Proving Temple's hypothesis for ¹Σ⁺, ³Σ⁺ and ³Π in Be₂H⁷⁺ (line, R = 0.5 bohr)

Two electrons move in the continuum around fixed nuclei: Be(1), Be(2) and H lie on a line in that order, with spacing R, where R = 0.5. In atomic units Ĥ = h₁ + h₂ + 1/r₁₂, with h = −∇²/2 − 4/r_Be(1) − 4/r_Be(2) − 1/r_H. Energies omit the nuclear repulsion, 4/0.5 + 16/0.5 + 4/1 = 44. The point group is C∞v, of whose rotations about the z axis only multiples of 45° are used to sort the states. In each of the sectors ¹Σ⁺ (totally symmetric), ³Σ⁺ and ³Π (transforming like x), the levels are E₀ ≤ E₁ ≤ …, with each multiplet counted once. How much repulsion must a bound on E₁ keep for Temple's inequality to bound E₀?

Bounds are rounded outwards (lower ones and ρ down, upper ones up). Gaps and widths come from the printed numbers, and the gaps are rounded up.

For a normalized ψ of K symmetrized correlated Gaussians, λ = ⟨Ĥ⟩ is an upper bound and r = (Ĥ − λ)ψ is the residual. If λ < ρ ≤ E₁, then (Ĥ − E₀)(Ĥ − ρ) ≥ 0, which gives Temple's E₀ ≥ λ − ‖r‖²/(ρ − λ). Even with half its kinetic energy, h is certified to stay above −28. So with T the electrons' kinetic energy and any s > 0, Ĥ + c ≥ (T + s)/2 for c = 56 + s/2. Dividing the product by Ĥ + c discounts the residual's short wavelengths, and gives the weighted bound E₀ ≥ λ − μ(ρ + c)/(ρ − λ) for a certified μ ≥ 2⟨r|(T + s)⁻¹|r⟩. Both norms are rounded up far enough to cover the rounding of λ.

The states of h below −1.96 are counted by the eigenvalues above 1 of its Birman–Schwinger kernel. Expanding that in 1950 Sturmians, with a bound on the rest, shows that eigenvalue number 31 is at most 0.95, so there are only 30: 10×σ + 6×π + 3×δ + φ. Gaussian orbitals |i⟩ approximate those, and 3×σ + 2×π more, marked °, allow for correlation. Bounds on their residuals prove h ≥ Σ eᵢ|i⟩⟨i| − 1.96(1 − P), where P projects on all 37. These are the main ones used below, with their radius about the centre of charge, their mean inverse distance from each kind of centre (which shows where they sit) and their e:

orbital | √⟨r²⟩ | ⟨1/r_Be(1)⟩ | ⟨1/r_Be(2)⟩ | ⟨1/r_H⟩ | e
1σ | 0.390 | 3.21 | 3.61 | 1.49 | −19.089
2σ | 0.553 | 3.07 | 2.77 | 1.71 | −12.330
1π | 0.778 | 1.53 | 1.61 | 1.15 | −7.970
3σ | 1.04 | 1.19 | 1.53 | 1.37 | −6.937
4σ | 1.2 | 1.30 | 1.15 | 1.38 | −5.273
5σ | 1.3 | 1.08 | 1.04 | 0.85 | −4.732
2π | 1.2 | 1.01 | 1.01 | 0.99 | −4.564
3π | 1.7 | 0.78 | 0.81 | 0.66 | −3.855
6σ | 2.1 | 0.64 | 0.76 | 0.68 | −3.461
9σ | 2.4 | 0.59 | 0.57 | 0.51 | −2.597
4π | 2.1 | 0.59 | 0.58 | 0.60 | −2.586
5π | 2.5 | 0.56 | 0.56 | 0.55 | −2.545
10σ | 3.4 | 0.40 | 0.45 | 0.42 | −2.072
7π° | 1.2 | 1.98 | 1.74 | 1.19 | −0.536
12σ° | 1.2 | 2.62 | 2.65 | 1.21 | −0.251
13σ° | 1.3 | 1.81 | 3.85 | 1.45 | 0.513

Without repulsion a configuration has its bare energy, the sum of its e. A state with an electron outside P is only known to lie above −19.089 − 1.96 = −21.049, a ceiling on every bound from these orbitals. Bazley's projection restores part of the repulsion: by Cauchy–Schwarz, 1/r₁₂ is at least the operator that is (Q r₁₂ Q)⁻¹ on a set Q of configurations and 0 elsewhere, so that replacement lowers every level. A bound is set either by an eigenvalue of the matrix inside Q or by something left outside. Q starts from the lowest two configurations. Each later step adds the lowest one outside if that holds the bound down, and otherwise the one that gains most at that step. The first few give a certificate: with their bare energies D on a diagonal and a rounded matrix M ≥ Q r₁₂ Q, completing squares in D + M⁻¹ − x leaves as many negative ones as there are eigenvalues below x. That is done with the exact M⁻¹ and shown rounded, without terms under 0.0005, and rounding M and x can leave it a little below the table's row for the same configurations. The conclusions use each table's last row, and not these short certificates. Each table also shows how far below λ the two bounds on E₀ fall with that ρ, rounded up.

¹Σ⁺ has 13·14/2 (σ⊗σ) + 8·9/2 (π⊗π) + 3·4/2 (δ⊗δ) + 1·2/2 (φ⊗φ) = 134 configurations. With K = 256 (55 s), λ = −35.6341695, ‖r‖² = 1.69, s = 10, c = 61 and μ = 7.77×10⁻⁶.

added to Q | its bare energy | ρ set by | ρ | ρ − λ | Temple gap | weighted gap
nothing |  | 1σ 2σ | −31.419 | 4.2151695 | 0.401 | 0.0000546
(1σ)² | −19.089 − 19.089 = −38.178 | 1σ 2σ | −31.419 | 4.2151695 | 0.401 | 0.0000546
1σ 2σ | −19.089 − 12.330 = −31.419 | Q's matrix | −29.408 | 6.2261695 | 0.272 | 0.0000395
1σ 4σ | −19.089 − 5.273 = −24.362 | Q's matrix | −29.369 | 6.2651695 | 0.270 | 0.0000393
1σ 12σ° | −19.089 − 0.251 = −19.340 | Q's matrix | −29.339 | 6.2951695 | 0.269 | 0.0000391
1σ 5σ | −19.089 − 4.732 = −23.821 | Q's matrix | −29.299 | 6.3351695 | 0.267 | 0.0000389
1σ 9σ | −19.089 − 2.597 = −21.686 | Q's matrix | −29.279 | 6.3551695 | 0.266 | 0.0000388
all 134 |  | Q's matrix | −29.038 | 6.5961695 | 0.257 | 0.0000377

Dropping the repulsion already gives ρ > λ. For the first three, with x = −29.372:

rows of M | rows of M⁻¹, to four decimals | diagonal of D + M⁻¹ − x
0.499  −0.003  0.009 | 2.0043  0.0087  −0.0148 | −6.8017
−0.003  0.498  −0.114 | 0.0087  2.0545  0.2027 | 0.0075
0.009  −0.114  1.155 | −0.0148  0.2027  0.8859 | 5.8959

The quadratic form is about −6.802(v₁ − 0.001v₂ + 0.002v₃)² + 5.896(v₃ + 0.034v₂)² + 0.0005v₂². Outside Q nothing is below 1σ 3σ at −26.026, so E₁ ≥ −29.372, against the table's −29.369.

³Σ⁺ has 13·12/2 (σ⊗σ) + 8·7/2 (π⊗π) + 3·2/2 (δ⊗δ) = 109 configurations. With K = 256 (53 s), λ = −29.852897, ‖r‖² = 1.99, s = 10, c = 61 and μ = 1.47×10⁻⁵.

added to Q | its bare energy | ρ set by | ρ | ρ − λ | Temple gap | weighted gap
nothing |  | 1σ 3σ | −26.026 | 3.826897 | 0.521 | 0.000135
1σ 2σ | −19.089 − 12.330 = −31.419 | 1σ 3σ | −26.026 | 3.826897 | 0.521 | 0.000135
1σ 3σ | −19.089 − 6.937 = −26.026 | Q's matrix | −25.071 | 4.781897 | 0.417 | 0.000111
1σ 6σ | −19.089 − 3.461 = −22.550 | Q's matrix | −25.043 | 4.809897 | 0.414 | 0.000110
1σ 13σ° | −19.089 + 0.513 = −18.576 | Q's matrix | −25.024 | 4.828897 | 0.413 | 0.000110
1σ 10σ | −19.089 − 2.072 = −21.161 | Q's matrix | −25.004 | 4.848897 | 0.411 | 0.000110
2σ 4σ | −12.330 − 5.273 = −17.603 | Q's matrix | −24.997 | 4.855897 | 0.410 | 0.000109
all 109 |  | Q's matrix | −24.960 | 4.892897 | 0.407 | 0.000109

Dropping the repulsion already gives ρ > λ. For the first three, with x = −25.044:

rows of M | rows of M⁻¹, to four decimals | diagonal of D + M⁻¹ − x
0.727  −0.030  −0.007 | 1.3774  0.0420  0.0105 | −4.9976
−0.030  1.049  −0.266 | 0.0420  0.9881  0.1325 | 0.0061
−0.007  −0.266  1.986 | 0.0105  0.1325  0.5213 | 3.0153

The quadratic form is about −4.998(v₁ − 0.008v₂ − 0.002v₃)² + 3.015(v₃ + 0.044v₂)² + 0.0006v₂². Outside Q nothing is below 1σ 4σ at −24.362, so E₁ ≥ −25.044, against the table's −25.043.

³Π has 13·8 (σ⊗π) + 8·3 (π⊗δ) + 3·1 (δ⊗φ) = 131 configurations. With K = 256 (87 s), λ = −25.707311, ‖r‖² = 1.88, s = 10, c = 61 and μ = 5.48×10⁻⁵. This ψ also reaches ³Φ, which Bazley's bound puts above −21.068.

added to Q | its bare energy | ρ set by | ρ | ρ − λ | Temple gap | weighted gap
nothing |  | 1σ 2π | −23.653 | 2.054311 | 0.916 | 0.000997
1σ 1π | −19.089 − 7.970 = −27.059 | 1σ 2π | −23.653 | 2.054311 | 0.916 | 0.000997
1σ 2π | −19.089 − 4.564 = −23.653 | 1σ 3π | −22.944 | 2.763311 | 0.681 | 0.000755
1σ 3π | −19.089 − 3.855 = −22.944 | Q's matrix | −22.831 | 2.876311 | 0.654 | 0.000728
1σ 5π | −19.089 − 2.545 = −21.634 | Q's matrix | −22.805 | 2.902311 | 0.648 | 0.000722
1σ 7π° | −19.089 − 0.536 = −19.625 | Q's matrix | −22.773 | 2.934311 | 0.641 | 0.000714
1σ 4π | −19.089 − 2.586 = −21.675 | Q's matrix | −22.770 | 2.937311 | 0.641 | 0.000714
all 131 |  | Q's matrix | −22.753 | 2.954311 | 0.637 | 0.000710

Dropping the repulsion already gives ρ > λ. For the first three, with x = −22.832:

rows of M | rows of M⁻¹, to four decimals | diagonal of D + M⁻¹ − x
0.847  −0.020  −0.206 | 1.2174  0.0172  0.1496 | −3.0096
−0.020  1.217  0.023 | 0.0172  0.8221  −0.0092 | 0.0011
−0.206  0.023  1.674 | 0.1496  −0.0092  0.6159 | 0.5039

The quadratic form is about −3.010(v₁ − 0.006v₂ − 0.050v₃)² + 0.511(v₃ − 0.016v₂)² + 0.0011v₂². Outside Q nothing is below 1σ 4π at −21.675, so E₁ ≥ −22.832, against the table's −22.831.

Below, E₀ is enclosed by λ and the smallest gap. Separate Ritz calculations bound E₁ from above. The width of E₀'s enclosure is given relative to the ionization energy (the ion's ground energy, from a separate trial function, less this level's upper bound: −19.087 + 35.634 = 16.547 for ¹Σ⁺, −19.087 + 29.852 = 10.765 for ³Σ⁺, −19.087 + 25.707 = 6.620 for ³Π).

sector | leading configurations of E₀ → E₁ (uncertified) | E₀ | width | E₁ | E₁ − E₀
¹Σ⁺ | (1σ)² (99%) → 1σ 2σ (98%) | [−35.6342072, −35.6341695] | 0.00023% | [−29.038, −28.818] | [6.596, 6.817]
³Σ⁺ | 1σ 2σ (over 99%) → 1σ 3σ (99%) | [−29.853006, −29.852897] | 0.0010% | [−24.96, −24.940] | [4.892, 4.914]
³Π | 1σ 1π (99%) → 1σ 2π (98%) | [−25.708021, −25.707311] | 0.011% | [−22.753, −22.717] | [2.954, 2.992]

The second Ritz value of ψ's Gaussians, −28.814 in ¹Σ⁺, −24.924 in ³Σ⁺ and −22.614 in ³Π, is above E₁ and would be a false ρ. The lowest triplet is ³Σ⁺, as the same methods give ³Π ≥ −25.708021, ³Δ ≥ −22.452, ³Φ ≥ −21.068 and at least −21.049 in every other sector.